Three strictly correlated electrons in a dot of 13 squares

In the continuous plane, the density ρ is constant on unit squares, listed with their lowest corners: A (1,0) 0.15, B (2,0) 0.1, C (0,1) 0.2, D (1,1) 0.2, E (2,1) 0.15, F (0,2) 0.3, G (1,2) 0.25, H (2,2) 0.2, J (3,2) 0.15, K (0,3) 0.4, L (1,3) 0.35, M (2,3) 0.3, P (3,3) 0.25. Pairs at distance d repel with w = 1/√(d² + 1). V is the least mean repulsion of any plan, a joint distribution of the 3 positions with density ρ.

Bounds on V are rounded outwards (lower ones down, upper ones up), and the constant κ is rounded up. Gaps come from the printed numbers.

With ∫rρ = (5.15, 7.75) and ∫r²ρ = 35.30, the mean d² of a pair is at most (35.30 − 86.59/3) ≈ 6.44, which would need a fixed centre of mass. As w is falling and convex in d², V ≥ 1.099.

A plan on cell centres becomes a continuous one, with the same distances, when all particles slide together across their cells. This one gives V ≤ 1.245:
probability | cells | d² | repulsion, rounded
0.05 | AFM | 5, 10, 5 | 0.4082 + 0.3015 + 0.4082 = 1.1179
0.05 | AGM | 4, 10, 2 | 0.4472 + 0.3015 + 0.5774 = 1.3261
0.05 | AHK | 5, 10, 5 | 0.4082 + 0.3015 + 0.4082 = 1.1179
0.1 | BFM | 8, 9, 5 | 0.3333 + 0.3162 + 0.4082 = 1.0577
0.15 | CHL | 5, 5, 2 | 0.4082 + 0.4082 + 0.5774 = 1.3938
0.05 | CJL | 10, 5, 5 | 0.3015 + 0.4082 + 0.4082 = 1.1179
0.05 | DKM | 5, 5, 4 | 0.4082 + 0.4082 + 0.4472 = 1.2636
0.1 | DKP | 5, 8, 9 | 0.4082 + 0.3333 + 0.3162 = 1.0577
0.05 | DLP | 4, 8, 4 | 0.4472 + 0.3333 + 0.4472 = 1.2277
0.1 | EFL | 5, 5, 2 | 0.4082 + 0.4082 + 0.5774 = 1.3938
0.05 | EFM | 5, 4, 5 | 0.4082 + 0.4472 + 0.4082 = 1.2636
0.1 | GJK | 4, 2, 10 | 0.4472 + 0.5774 + 0.3015 = 1.3261
0.1 | GKP | 2, 5, 9 | 0.5774 + 0.4082 + 0.3162 = 1.3018

For a lower bound, take any plan and round each coordinate up or down at random, independently and without bias, to a mesh of spacing h. That adds a variance of h²/6 on average, so if w″ ≤ κ the repulsion rises by at most κh²/6 for each pair and axis, or κh² in all. Here w″ peaks at d² = 1.5, and κ = 0.203 suffices. Whatever the plan, each cell's weight goes equally to its corners, giving node occupations m. So for any potential u on the nodes, the rounded plan costs at least the mesh bound, Σmu + min(repulsion − Σu), minimized over all their configurations. For h = 1, with an optimal u rounded:
y = 0, x = 1, 2, 3: m = 0.0375, 0.0625, 0.025; u = 0.033, 0.053, 0
y = 1, x = 0, 1, 2, 3: m = 0.05, 0.1375, 0.15, 0.0625; u = 0.125, 0.23, 0.235, 0.145
y = 2, x = 0, 1, 2, 3, 4: m = 0.125, 0.2375, 0.2, 0.125, 0.0375; u = 0.23, 0.436, 0.484, 0.314, 0.105
y = 3, x = 0, 1, 2, 3, 4: m = 0.175, 0.325, 0.275, 0.225, 0.1; u = 0.254, 0.504, 0.581, 0.35, 0.137
y = 4, x = 0, 1, 2, 3, 4: m = 0.1, 0.1875, 0.1625, 0.1375, 0.0625; u = 0.164, 0.334, 0.37, 0.236, 0.081
Rounded down, Σmu is 0.9961 and the minimum is 0.1427, with particles at (2, 0), (0, 3) and (2, 3).

Finer meshes, with upper bounds from sliding plans across cells of side h (the best of which stands for V in gap/V), give
h | nodes | mesh bound | κh², rounded up | V ≥ | V ≤ | gap/V | time
1 | 22 | 1.138 | 0.203 | 0.935 | 1.245 | 26% | 0.02 s
1/2 | 69 | 1.173 | 0.051 | 1.122 | 1.198 | 6.4% | 0.08 s
1/3 | 142 | 1.179 | 0.023 | 1.156 | 1.190 | 2.9% | 0.4 s
1/4 | 241 | 1.1817 | 0.0127 | 1.1690 | 1.1876 | 1.6% | 2 s
1/6 | 517 | 1.1833 | 0.0057 | 1.1776 | 1.1860 | 0.71% | 15 s

Averages over the finest plan (uncertified):
one electron in | the others' centre | nearest neighbour
A, around (1.5, 0.5) | (1.7, 3.2) | 2.5
B, around (2.5, 0.5) | (1.4, 3.1) | 2.6
C, around (0.5, 1.5) | (2.2, 3.0) | 2.1
D, around (1.5, 1.5) | (1.9, 3.4) | 2.0
E, around (2.5, 1.5) | (1.2, 3.1) | 2.2
F, around (0.5, 2.5) | (2.4, 2.5) | 1.9
G, around (1.5, 2.5) | (2.0, 2.8) | 1.9
H, around (2.5, 2.5) | (0.9, 2.5) | 1.9
J, around (3.5, 2.5) | (1.0, 2.8) | 2.3
K, around (0.5, 3.5) | (2.2, 2.3) | 2.0
L, around (1.5, 3.5) | (1.8, 2.1) | 1.9
M, around (2.5, 3.5) | (1.3, 1.9) | 2.0
P, around (3.5, 3.5) | (1.1, 2.5) | 2.3